Proving the ground-state spin of a dimer of σ-, π- and δ-bonded ions with five electrons as the hopping varies

The cluster has eight orbitals and five electrons, with model parameters in eV:
- ion A: orbitals σ, π, π′ and δ at ε = 0, with σ raised by 0.3; U = 2, J = 0.3
- ion B: orbitals σ, π, π′ and δ at ε = −1, with σ raised by 0.3; U = 2, J = 0.3
Each atom has Σ εᵢnᵢ + U Σ nᵢ↑nᵢ↓, plus Kanamori's (U − 5J/2)nᵢnⱼ − 2J Sᵢ·Sⱼ + J(c†ᵢ↑c†ᵢ↓cⱼ↓cⱼ↑ + h.c.) for each pair of its orbitals. The hopping −t Σσ (c†ᵢσ cⱼσ + h.c.) has t = 2.8 for A(σ)–B(σ); t = 1.4 for A(π)–B(π) and A(π′)–B(π′); t = 0.35 for A(δ)–B(δ).

Let H(λ) be this Hamiltonian with every hopping multiplied by λ. E(S) is the finite model's lowest energy with five electrons and total spin S. Which spin is lowest at each point of 0.2 ≤ λ ≤ 0.8?

Lower bounds are rounded down, intervals where the spin is proved are rounded inwards, and those that contain a crossing outwards. Percentages come from the printed intervals.

Values on a grid prove nothing in between, but each E is a minimum of functions linear in λ, and so is concave. It therefore lies above the chord through any two lower bounds, between their points, and below the straight line ⟨H(λ)⟩ of any one trial state, whose slope is that state's hopping energy per unit λ. The lower bounds below come from verified Cholesky factorizations (the numbers of multiplets are 1008 for S = 1/2, 504 for S = 3/2 and 56 for S = 5/2; 3.6 s in all), and the lines from the lowest state at each point, rounded upwards.

λ | E(1/2) ≥ | line above E(1/2) | E(3/2) ≥ | line above E(3/2) | E(5/2) ≥ | line above E(5/2)
0.2 | 1.2140 | 1.6005 − 1.9319λ | 1.2575 | 2.1345 − 4.3846λ | 1.0919 | 2.0016 − 4.5482λ
0.35 | 0.4735 | 3.2102 − 7.8187λ | 0.4253 | 3.0372 − 7.4622λ | 0.3656 | 2.1296 − 5.0399λ
0.374 | 0.2833 | 3.2839 − 8.0226λ | 0.2448 | 3.0778 − 7.5745λ | 0.2441 | 2.1442 − 5.0802λ
0.4 | 0.0723 | 3.3546 − 8.2055λ | 0.0465 | 3.1174 − 7.6769λ | 0.1115 | 2.159 − 5.1183λ
0.44 | −0.2606 | 3.4482 − 8.4289λ | −0.2632 | 3.1712 − 7.8053λ | −0.0942 | 2.1797 − 5.1677λ
0.5 | −0.7741 | 3.5629 − 8.6739λ | −0.7362 | 3.2396 − 7.9513λ | −0.4062 | 2.2073 − 5.2267λ
0.8 | −3.4770 | 3.9098 − 9.2334λ | −3.1855 | 3.4644 − 8.3121λ | −2.0022 | 2.3087 − 5.3884λ

The lines above E(1/2) from λ = 0.5 and 0.8 meet at λ ≈ 0.62002, at a height of −1.8151. The nearest rival chord, under E(3/2), is at −1.7161 there and clears both ends too, so S = 1/2 on that whole interval. Between λ = 0.44 and 0.5, the chord under E(1/2) minus the line 3.1712 − 7.8053λ above E(3/2) goes from 0.002532 to −0.04265, which gives S = 3/2 from 0.44 up to 0.4433. Between λ = 0.5 and 0.44, the chord under E(3/2) minus the line 3.5629 − 8.6739λ above E(1/2) goes from 0.03785 to −0.009584, which gives S = 1/2 from 0.5 down to 0.453. The points were chosen one at a time, each near the middle of a stretch that was still open, skipping any where the two lowest E(S) nearly tie numerically at both ends. Using every interval's chords and the lines from its two ends, they decide this much:

point added | proved | share of the range left open
0.2 and 0.8 | S = 5/2 on (0.2, 0.237); S = 1/2 on (0.641, 0.8) | 67%
0.5 | S = 5/2 on (0.2, 0.258); S = 1/2 on (0.482, 0.8) | 37%
0.4 | S = 5/2 on (0.2, 0.33); S = 3/2 on (0.387, 0.432); S = 1/2 on (0.456, 0.8) | 14%
0.35 | S = 5/2 on (0.2, 0.373); S = 3/2 on (0.376, 0.432); S = 1/2 on (0.456, 0.8) | 4.5%
0.44 | S = 5/2 on (0.2, 0.3735); S = 3/2 on (0.3751, 0.4433); S = 1/2 on (0.445, 0.8) | 0.55%
0.374 | S = 5/2 on (0.2, 0.3742); S = 3/2 on (0.3744, 0.4433); S = 1/2 on (0.445, 0.8) | 0.32%

The sextet and the quartet cross somewhere in 0.3742 ≤ λ ≤ 0.3744. At λ = 0.374 their lines' slopes are −5.0802 and −7.5745, so raising λ favours the quartet. The quartet and the doublet cross somewhere in 0.4433 ≤ λ ≤ 0.4450. At λ = 0.44 their lines' slopes are −7.8053 and −8.4289, so raising λ favours the doublet.